The mean square radius and mean inverse radius of a muon around an exponentially smeared nucleus, for l = 1

One particle moves in the 3D continuum with H = −½∇² + V, where V = −1/r + (1/r + 5/2) exp(−5r). Its lowest state with angular momentum l = 1 is ψ, with energy E₀. Enclose the mean square radius ⟨r²⟩ and the mean inverse radius ⟨1/r⟩, using trial functions that are r exp(−κr) times a polynomial of n terms. Bounds are rounded outwards. Widths are taken from the printed bounds; other table entries, intermediate steps and diagnostics use unrounded values.

The bound τ is rounded up, except where it multiplies another number. The table's energies E are rounded up too.

The exponential terms are positive, so V ≥ −1/r, and the second l = 1 level is at least that Coulomb problem's, β = −1/18.

Take the radial trial function φ = (1 + r/5)g, with g = r exp(−3r/5). Averages over the density g²r² are [rᵏ exp(−μr)] = (324/3125)(k + 4)!/(6/5 + μ)^(k + 5). Hφ = hg, with h = −1/(5r) − 1/50 − 9r/250 + (1/r + 27/10 + r/2) exp(−5r). The squared norm is 1 + 5/3 + 5/6 = 7/2, while [(1 + r/5)h] ≈ −3/50 − 3/50 − 1/6 − 3/20 + 0.0004209975 + 0.0007876727 + 0.0002278030 + 2.119755×10⁻⁵ ≈ −0.435209 and [h²] ≈ 0.0545186. So E ≈ −0.12435, which before rounding leaves the variance σ² ≈ 0.00011497. By Temple and Eckart, φ's angle to ψ has tan θ ≤ τ = σ/(β − E) = 0.010722/0.068790 ≈ 0.1559.

A small angle alone does not bound an unbounded A. But expanding ⟨ψ|A|φ⟩ about either state shows that their means differ by at most τ(Δ + Δ_ψ), where Δ and Δ_ψ are the standard deviations of A in φ and ψ. For A = r², φ has ⟨A⟩ = 5500/189 ≈ 29.10 and ⟨A²⟩ = 40625/27, so Δ = 25.65. The gap limits ψ's spread: Aψ's excited part has the energy ½⟨A′²⟩, so Δ_ψ² ≤ ⟨A′²⟩/(2(β − E)) = 29.07⟨r²⟩. The unknown X = ⟨r²⟩ then obeys X ≤ 33.10 + 0.8405√X, so X ≤ 38.30. From below, A ≥ 0 is enough (Weinhold): ⟨A⟩ ≥ ⟨ψ|A|φ⟩²/29.10 ≥ (29.10 − 0.1559×25.65)²/(29.10(1 + τ²)) ≈ 21.14.

For A = 1/r, φ has ⟨A⟩ = 26/105 ≈ 0.2476 and ⟨A²⟩ = 2/25, so Δ = 0.1367. For l = 1, the kinetic energy T obeys T/2 − 1/r ≥ −1/4, so T ≤ 2(H + 1/4), and Hardy's 1/r² ≤ 8T/9 gives Δ_ψ² ≤ 0.2234 − ⟨A⟩² ≤ 0.4274², with the lower bound found next. So ⟨A⟩ ≤ 0.2476 + 0.1559×(0.1367 + 0.4274) ≈ 0.3356. From below, A ≥ 0 is enough (Weinhold): ⟨A⟩ ≥ ⟨ψ|A|φ⟩²/0.2476 ≥ (0.2476 − 0.1559×0.1367)²/(0.2476(1 + τ²)) ≈ 0.2019.

Each row takes the round κ with the least τ, in a range set by a numerical estimate of ⟨r⟩, with round coefficients up to n = 2 and Ritz vectors beyond, all evaluated in exact rationals. The times leave out the search:
n | κ | ms | E | σ | τ | ⟨r²⟩ in φ | in ψ | ⟨1/r⟩ in φ | in ψ
1 | 1/2 | 0.5 | −0.124485 | 0.0137 | 0.199 | 30.00 | [19.1, 42.5] | 0.2500 | [0.188, 0.365]
2 | 3/5 | 2 | −0.124345 | 0.0107 | 0.156 | 29.10 | [21.1, 38.3] | 0.2476 | [0.201, 0.336]
3 | no smaller τ found | – | – | – | – | – | – | – | –
4 | 3/4 | 4 | −0.124486 | 0.00550 | 0.0798 | 29.86 | [25.5, 34.6] | 0.2485 | [0.225, 0.293]
6 | 4/5 | 7 | −0.124514 | 0.00381 | 0.0553 | 30.29 | [27.1, 33.6] | 0.2480 | [0.231, 0.279]
8 | 1 | 11 | −0.124513 | 0.00161 | 0.0234 | 30.26 | [28.9, 31.7] | 0.2480 | [0.241, 0.261]
12 | 1 | 22 | −0.124515 | 0.000311 | 0.00451 | 30.31 | [30.05, 30.57] | 0.2480 | [0.2466, 0.2505]

The last intervals are 1.7% and 1.6% of their middles wide. Finite differences (uncertified) give ⟨r²⟩ = 30.31 and ⟨1/r⟩ = 0.2480, and the rest of the spectrum from −0.0554, so β keeps 99.8% of the gap. The worked φ's true tan θ is 0.032, against 0.16. For ⟨r²⟩, the true Δ_ψ is 28.1, against the last row's bound of 29.8.